Extinction rate of a population with one-way infection and erosion

Each site of an infinite chain is empty (0) or holds a particle (1). Strings of adjacent sites change as follows:
1 → 0 at rate 1
10 → 11 at rate 0.5
10 → 00 and 01 → 00 at rate 0.5 each
Bound the gap α above the empty state: the supremum of the rates at which the mean particle number decays exponentially from every finite start.

Bounds are rounded outwards (lower ones down, upper ones up). Percentages come from the printed bounds.

Let [w] count the occurrences of a pattern w, with * for any site, and let a prime denote the expected rate of change. Empty sites can be eliminated, as in [10] = [1] − [11]. Then
[1]′ = −1.5[1] + 0.5[11]
[11]′ = 0.5[1] − 3.5[11] + 0.5[1*1] + 0.5[111]
[1*1]′ = 0.5[11] − 4[1*1] + 0.5[111] + 0.5[1**1] + 0.5[1*11]
[111]′ = 0.5[11] + 0.5[1*1] − 5[111] + 0.5[1*11] + 0.5[1111]

Lower bounds. These equations need not close. It is enough to find a combination F, at least a multiple of the particle number, with F′ ≤ −γF in every finite configuration; then α ≥ γ.
- F = [1] has F′ = −1.5[1] + 0.5[11]. On the configurations 1, 11, 101, 111, 1001, 1011, 1101, 1111, −F′/F is 1.50, 1.25, 1.50, 1.17, 1.50, 1.33, 1.33, 1.13. In general −F′ − F = 0.5[01] ≥ 0, so α ≥ 1.
- F = 15[1] + 4[11] has F′ = −20.5[1] − 6.5[11] + 2[1*1] + 2[111]. On the configurations 1, 11, 101, 111, 1001, 1011, 1101, 1111, −F′/F is 1.37, 1.40, 1.30, 1.33, 1.37, 1.35, 1.35, 1.30. In general −F′ − 1.21F = 0.01[1] + 0.34[01] + 2[001] + 4[011] ≥ 0, so α ≥ 1.21.
- F = 15[1] + 4[11] + [1*1] + [111] = 15[1] + 4[11] + [101] + 2[111] has F′ = −20.5[1] − 5.5[11] − 1.5[1*1] − 2.5[111] + 0.5[1**1] + [1*11] + 0.5[1111]. On the configurations 1, 11, 101, 111, 1001, 1011, 1101, 1111, −F′/F is 1.37, 1.37, 1.37, 1.39, 1.35, 1.34, 1.36, 1.38. In general −F′ − 1.31F = 0.075[1] + 0.275[010] + 0.415[111] + 0.5[0001] + 1.31[0011] + 0.5[0101] + 2[0111] + 0.19[1010] ≥ 0, so α ≥ 1.31.

Upper bounds. Ending the process once its particles span more than 3 sites only speeds the decay. The shapes 1, 11, 101, 111 then have the generator G = [[−2.5,0.5,0,0], [3,−3.5,0,0.5], [4,0,−5,0.5], [0,3,1,−4.5]]. The vector f = (11, 23, 16, 28) has −Gf = (16, 33.5, 22, 41) ≤ 1.47f, so α ≤ 1.47. Widths 2, 4, 6, 9, 12 with f optimized give 1.68, 1.393, 1.3712, 1.36976, 1.36975 (the last in 4 s).

An F with F′ ≥ −γF likewise gives α ≤ γ. Linear programs over the patterns up to each length, verified in integers, give:
length | α ≥ | α ≤ | seconds
1 | 1.00 | 1.50 | 0.2
2 | 1.21 | 1.382 | 0.2
3 | 1.326 | 1.3708 | 0.2
4 | 1.359 | 1.36982 | 0.2
5 | 1.3674 | 1.36975 | 0.3
6 | 1.36922 | 1.36975 | 0.5
8 | 1.36971 | 1.36975 | 8

So 1.36971 ≤ α ≤ 1.36975, a width of 0.0029% of the upper bound. Counts of single sites reach 73% of the upper bound.